Squares of differential operators for a quartic dispersion

(a) On the line, with p = −i d/dx, let H = p⁴ + 4p² + 3x⁴ − 3x². Enclose E₀, the infimum of ⟨H⟩.
(b) As in (a), with H = p⁴ + 4p² + 3x⁴ − 4x².

Bounds are rounded outwards (lower ones down, upper ones up). Gaps and percentages come from the rounded numbers as printed.

(a) H is real, so take ψ real. Products are reduced by parts: ∫fψψ′ = −½∫f′ψ², ∫fψ′ψ″ = −½∫f′ψ′² and ∫fψψ″ = ∫(½f″ψ² − fψ′²).

The squares
  ‖ψ″ + (1/4)ψ‖² = ⟨p⁴ − (1/2)p² + 1/16⟩
  3‖x²ψ − (5/6)ψ‖² = ⟨3x⁴ − 5x² + 25/12⟩
  (9/2)‖ψ′ + (2/3)xψ‖² = ⟨(9/2)p² + 2x² − 3⟩
add up to ⟨H − 41/48⟩, so E₀ ≥ 41/48 > 0.85.

Mixing xψ′ into the squares does better:
  ‖ψ″ + (43/25)x²ψ + (46/25)xψ′ + (11/25)ψ‖² = ⟨p⁴ − (34/625)px²p − (68/25)p² + (1849/625)x⁴ − (4988/625)x² + 353/125⟩
  (26/625)‖x²ψ + (11/13)xψ′ − (24/13)ψ‖² = ⟨(242/8125)px²p + (26/625)x⁴ − (162/625)x² + 336/1625⟩
  (8/325)‖xψ′ + (5/8)ψ‖² = ⟨(8/325)px²p − 3/520⟩
  (168/25)‖ψ′ + (37/42)xψ‖² = ⟨(168/25)p² + (2738/525)x² − 148/25⟩
  (13/525)‖xψ‖² = ⟨(13/525)x²⟩
These add up to ⟨H − 579/200⟩, so E₀ ≥ 579/200 > 2.89.

The state e^(−x²/2) has ⟨p⁴⟩ = 3/4, ⟨p²⟩ = 1/2, ⟨x⁴⟩ = 3/4 and ⟨x²⟩ = 1/2, so E₀ ≤ 3/4 + 2 + 9/4 − 3/2 = 7/2 = 3.5.

The state (1 + x²/2)e^(−3x²/4) has ⟨p⁴⟩ = 171/272, ⟨p²⟩ = 31/68, ⟨x⁴⟩ = 131/153 and ⟨x²⟩ = 29/51, so E₀ ≤ 171/272 + 31/17 + 131/51 − 29/17 = 2705/816 < 3.32.

So 2.89 ≤ E₀ ≤ 3.32, a gap of 11% of the height above the least value of H's Weyl symbol (4.01). Numerically (uncertified) E₀ ≈ 3.258. On the same scale the lower bounds 0.85 and 2.89 miss it by 60% and 9.2%, and the upper bounds 3.50 and 3.32 by 6.0% and 1.5%.

(b) The squares
  ‖ψ″ + (1/4)ψ‖² = ⟨p⁴ − (1/2)p² + 1/16⟩
  3‖x²ψ − (11/12)ψ‖² = ⟨3x⁴ − (11/2)x² + 121/48⟩
  (9/2)‖ψ′ + (5/9)xψ‖² = ⟨(9/2)p² + (25/18)x² − 5/2⟩
  (1/9)‖xψ‖² = ⟨(1/9)x²⟩
add up to ⟨H + 1/12⟩, so E₀ ≥ −1/12 > −0.09.

Mixing xψ′ into the squares does better:
  ‖ψ″ + (69/40)x²ψ + (37/20)xψ′ + (13/40)ψ‖² = ⟨p⁴ − (11/400)px²p − (5/2)p² + (4761/1600)x⁴ − (3381/400)x² + 4727/1600⟩
  (39/1600)‖x²ψ + (14/39)xψ′ − (19/13)ψ‖² = ⟨(49/15600)px²p + (39/1600)x⁴ − (39/400)x² + 1349/20800⟩
  (19/780)‖xψ′ − (21/38)ψ‖² = ⟨(19/780)px²p + 413/19760⟩
  (13/2)‖ψ′ + (217/260)xψ‖² = ⟨(13/2)p² + (47089/10400)x² − 217/40⟩
  (231/10400)‖xψ‖² = ⟨(231/10400)x²⟩
These add up to ⟨H − 725/304⟩, so E₀ ≥ 725/304 > 2.38.

The state e^(−x²/2) has ⟨p⁴⟩ = 3/4, ⟨p²⟩ = 1/2, ⟨x⁴⟩ = 3/4 and ⟨x²⟩ = 1/2, so E₀ ≤ 3/4 + 2 + 9/4 − 2 = 3.

The state (1 + x²/2)e^(−3x²/4) has ⟨p⁴⟩ = 171/272, ⟨p²⟩ = 31/68, ⟨x⁴⟩ = 131/153 and ⟨x²⟩ = 29/51, so E₀ ≤ 171/272 + 31/17 + 131/51 − 116/51 = 747/272 < 2.75.

So 2.38 ≤ E₀ ≤ 2.75, a gap of 9.2% of the height above the least value of H's Weyl symbol (4.03). Numerically (uncertified) E₀ ≈ 2.695. On the same scale the lower bounds −0.09 and 2.38 miss it by 69% and 7.8%, and the upper bounds 3.00 and 2.75 by 7.6% and 1.4%.